Ranking 5 shapes of H₅⁴⁺

Shape I: Sites 1–5 are fixed at (0,0,1), (1,0,0), (2,0,1), (3,1,1) and (4,1,0), in units of 2.2/√2.
Shape II: Sites 1–5 are fixed at (0,1,1), (1,0,2), (2,1,1), (3,0,0) and (3,2,2), in units of 2.2/√3.
Shape III: Sites 1–5 are fixed at (0,0,0), (0,0,2), (0,2,2), (1,1,1) and (2,2,2), in units of 2.2/√3.
Shape IV: Sites 1–5 are fixed at (0,0,1), (0,1,0), (0,2,1), (1,0,2) and (2,1,2), in units of 2.2/√2.
Shape V: Sites 1–5 are fixed at (0,0,1), (1,1,1), (2,1,0), (3,1,1) and (4,2,1), in units of 2.2/√2.
Each site holds a proton. An electron in ℝ³ has H = −½Δ − Σ Zᵢ/rᵢ in atomic units, Zᵢ being the 5 charges and rᵢ its distances to them. How do I, II, III, IV and V rank by the ground energy E, and by E + U with the nuclear repulsion U?

Bounds are rounded outwards (lower ones down, upper ones up). Differences and the percentage come from the printed bounds.

First, each one's point group, its repulsion, and the upper bound from an atomic orbital exp(−Zᵢrᵢ) on the best site:
I (C₁): U = 4/2.2 + 1/√9.68 + 2/√14.52 + 2/√24.2 + 1/6.6 is in [3.222530, 3.222531]. Site 3 feels the potential 2/2.2 + 1/3.11 + 1/3.81 ≈ 1.49, and gives E ≤ −1.95.
II (Cs): U = 4/2.2 + 1/√(19.36/3) + 3/√(38.72/3) + 2/√(53.24/3) is in [3.521640, 3.521641]. Site 3 feels the potential 3/2.2 + 1/2.54 ≈ 1.76, and gives E ≤ −2.19.
III (C₂): U = 4/2.2 + 3/√(19.36/3) + 2/√(38.72/3) + 1/4.4 is in [3.783100, 3.783101]. Site 4 feels the potential 4/2.2 ≈ 1.82, and gives E ≤ −2.24.
IV (C₁): U = 4/2.2 + 1/√9.68 + 4/√14.52 + 1/4.4 is in [3.416594, 3.416595]. Site 1 feels the potential 2/2.2 + 1/3.11 + 1/3.81 ≈ 1.49, and gives E ≤ −1.95.
V (C₂): U = 4/2.2 + 1/√9.68 + 2/√14.52 + 2/√24.2 + 1/√48.4 is in [3.214755, 3.214756]. Site 3 feels the potential 2/2.2 + 2/3.81 ≈ 1.43, and gives E ≤ −1.89.

By Lieb's monotonicity theorem, E can't fall if none of the 10 distances shrinks.
E(IV) ≤ E(I): sending IV's sites 1–5 to I's 3, 2, 1, 4, 5 stretches R₂₅ from 4.4 to 4.92, R₃₄ from 3.81 to 4.92 and R₃₅ from 3.81 to 6.6.

Write E = −k²/2. Relative to −½Δ + k²/2, each k/rᵢ has the eigenvalue 1/n on the nth shell of Sturmians (hydrogen orbitals with exponent k) about its site. Raising these to 1/(N+1) past shell N can only strengthen the attraction, and dropping them only weaken it, so finite matrices enclose E (Birman–Schwinger). The table has these enclosures, and how many of the 10 pairs they order.
N | I | II | III | IV | V | by E | by E+U | time
2 | [−2.85, −1.32] | [−2.88, −1.46] | [−2.91, −1.58] | [−2.85, −1.38] | [−2.85, −1.33] | 0 | 0 | 0.2 s
4 | [−2.19, −1.86] | [−2.35, −2.16] | [−2.45, −2.30] | [−2.24, −2.00] | [−2.21, −1.86] | 3 | 0 | 0.2 s
6 | [−2.119, −2.046] | [−2.309, −2.274] | [−2.423, −2.393] | [−2.185, −2.139] | [−2.130, −2.054] | 9 | 8 | 0.5 s
9 | [−2.103, −2.085] | [−2.300, −2.288] | [−2.4150, −2.4051] | [−2.173, −2.158] | [−2.114, −2.095] | 9 | 9 | 3.9 s

N = 9 leaves open I/V in E, and I/V in E + U. The ground state is invariant under its point group, and the same shells give a floor ρ under the second invariant level. So an invariant Gaussian trial function with variance σ² has Temple's E ≥ ⟨H⟩ − σ²/(ρ − ⟨H⟩).
I: 565 functions (17 s) give E ≤ ⟨H⟩ ≤ −2.096221 and σ² ≤ 3.25×10⁻⁵; with ρ = −1.86, E(I) ≥ −2.096221 − 3.25×10⁻⁵/0.236221 ≥ −2.09636.
V: 295 functions (9.1 s) give E ≤ ⟨H⟩ ≤ −2.1073017 and σ² ≤ 3.44×10⁻⁵; with ρ = −1.64, E(V) ≥ −2.1073017 − 3.44×10⁻⁵/0.4673017 ≥ −2.107376.

With the best bounds above, the differences in E are II − III in [0.105, 0.127], IV − II in [0.115, 0.142], V − IV in [0.050, 0.066] and I − V in [0.01094, 0.01116]. So III < II < IV < V < I. The widest enclosure is 4.9% of the least difference between III and I, 0.30874. Despite a smaller U, V binds the electron better than I. The single orbitals wrongly put I below V. The differences in E + U are I − V in [0.01871, 0.01894], II − I in [0.095, 0.108], IV − II in [0.009, 0.037] and III − IV in [0.109, 0.135]. So V < I < II < IV < III. II beats IV although its nuclei repel more.